Sharing out the kinetic energy in H₉⁸⁺ as an octagonal pyramid

Nuclei 1–8 (charge 1) are at height z = 0, 1.04 from the z axis, at azimuths 0°, 45°, …, 315°; nucleus 9 (charge 1) is at (0,0,0.8). They are held fixed. An electron in ℝ³, at distances r₁, …, r₉ from them, has H = −½Δ − 1/r₁ − … − 1/r₉ in atomic units. How well do fragments of fewer than 9 nuclei bound its ground energy E from below?

Bounds are rounded outwards (lower ones down, upper ones up). Gaps, and the percentages of them closed, come from the printed bounds.

The point group C₈v makes the sites within {1–8} equivalent. The distances are
site | to 1–8 | to 9
1 | 0.796 (×2), 1.47 (×2), 1.92 (×2), 2.08 | 1.31
9 | 1.31 (×8) | –

If H is an average of Hamiltonians with charges on fewer sites, E is at least the average of their ground energies, since H's ground state is a trial state for each of these fragments. If each fragment's weight is shared among its images under C₈v, it's enough to match the total charges 8 on {1–8} and 1 on {9}. Single atoms do best with charge 9 each and the weights 8/9 and 1/9, which gives E ≥ −40.5. For more sites, a search with linear programs picks weights, and charges in steps of 0.5. Beyond pairs it skips some sets of sites, favouring the most spread out. Pairs are certified in spheroidal coordinates, larger fragments by Birman–Schwinger.

With nearest-neighbour pairs:
−½Δ − 4.5/r₁ − 4.5/r₂ (sites 0.796 apart) ≥ −16.96, weight 7/9
−½Δ − 4.5/r₁ − 4.5/r₉ (sites 1.31 apart) ≥ −13.82, weight 2/9
The charges add up: (7/9)(9) + (2/9)(4.5) = 8 on {1–8}; (2/9)(4.5) = 1 on {9}. So E ≥ −(7/9)(16.96) − (2/9)(13.82) ≥ −16.27.

With all pairs:
−½Δ − 4.5/r₁ − 4.5/r₅ (sites 2.08 apart) ≥ −12.31, weight 7/9
−½Δ − 4.5/r₁ − 4.5/r₉ (sites 1.31 apart) ≥ −13.82, weight 2/9
The charges add up: (7/9)(9) + (2/9)(4.5) = 8 on {1–8}; (2/9)(4.5) = 1 on {9}. So E ≥ −(7/9)(12.31) − (2/9)(13.82) ≥ −12.65.

With triples:
−½Δ − 3/r₁ − 3/r₃ − 3/r₆ (sites 1.47, 1.92, 1.92 apart) ≥ −8.52, weight 5/8
−½Δ − 3/r₁ − 3/r₅ − 2.5/r₉ (sites 2.08, 1.31, 1.31 apart) ≥ −8.42, weight 1/4
−½Δ − 3.5/r₁ − 3.5/r₅ − 3/r₉ ≥ −10.60, weight 1/8
The charges add up: (5/8)(9) + (1/4)(6) + (1/8)(7) = 8 on {1–8}; (1/4)(2.5) + (1/8)(3) = 1 on {9}. So E ≥ −(5/8)(8.52) − (1/4)(8.42) − (1/8)(10.60) ≥ −8.76.

With quadruples:
−½Δ − 2/r₁ − 2/r₃ − 2/r₅ − 2/r₇ (sites 1.47, 2.08, 1.47, 1.47, 2.08, 1.47 apart) ≥ −6.48, weight 3/8
−½Δ − 2.5/r₁ − 2.5/r₃ − 2.5/r₅ − 2.5/r₇ ≥ −8.58, weight 1/8
−½Δ − 2.5/r₁ − 2.5/r₃ − 2.5/r₆ − 2/r₉ (sites 1.47, 1.92, 1.31, 1.92, 1.31, 1.31 apart) ≥ −8.59, weight 1/2
The charges add up: (3/8)(8) + (1/8)(10) + (1/2)(7.5) = 8 on {1–8}; (1/2)(2) = 1 on {9}. So E ≥ −(3/8)(6.48) − (1/8)(8.58) − (1/2)(8.59) ≥ −7.80.

All 9 nuclei together, with 17 Sturmian shells each, give −7.3026 ≤ E ≤ −7.3008 in 2.1 s. Gaps are measured from −7.3008.
fragments | site sets tried | lower | gap/(−E) | previous gap closed | added time
atoms | 2 | −40.5 | 455% | – | –
nearest-neighbour pairs | 2 | −16.27 | 123% | 73% | 90 ms
all pairs | 5 | −12.65 | 73% | 40% | 0.2 s
triples | 5 | −8.76 | 20% | 73% | 11 s
quadruples | 5 | −7.80 | 6.8% | 66% | 21 s

By weight, the chosen pairs are 1.91 apart, against 1.45 over all 36 pairs. Searching again without one pair and its equivalents takes −12.65 to −14.44 for {1,9} and −12.80 for {1,5}. The pair bound lets each fragment choose its own state, with these uncertified moments:
state | ⟨−½Δ⟩ | ⟨1/r⟩ at 1–8 | ⟨1/r⟩ at 9
{1,5}, charges 4.5, 4.5 | 10.0 | 2.48 | –
{1,9}, charges 4.5, 4.5 | 9.25 | 2.56 | 2.56
all 9 | 1.4 | 0.948 | 1.12
On average they pay 9.83 of kinetic energy for 22.5 of attraction, where the real state pays 1.4 for 8.7.

The nuclei repel by at least 27.67, so the −16.27 from nearest-neighbour pairs, unlike the atoms' bound, puts this geometry above −0.5, the energy of hydrogen and 8 distant bare nuclei.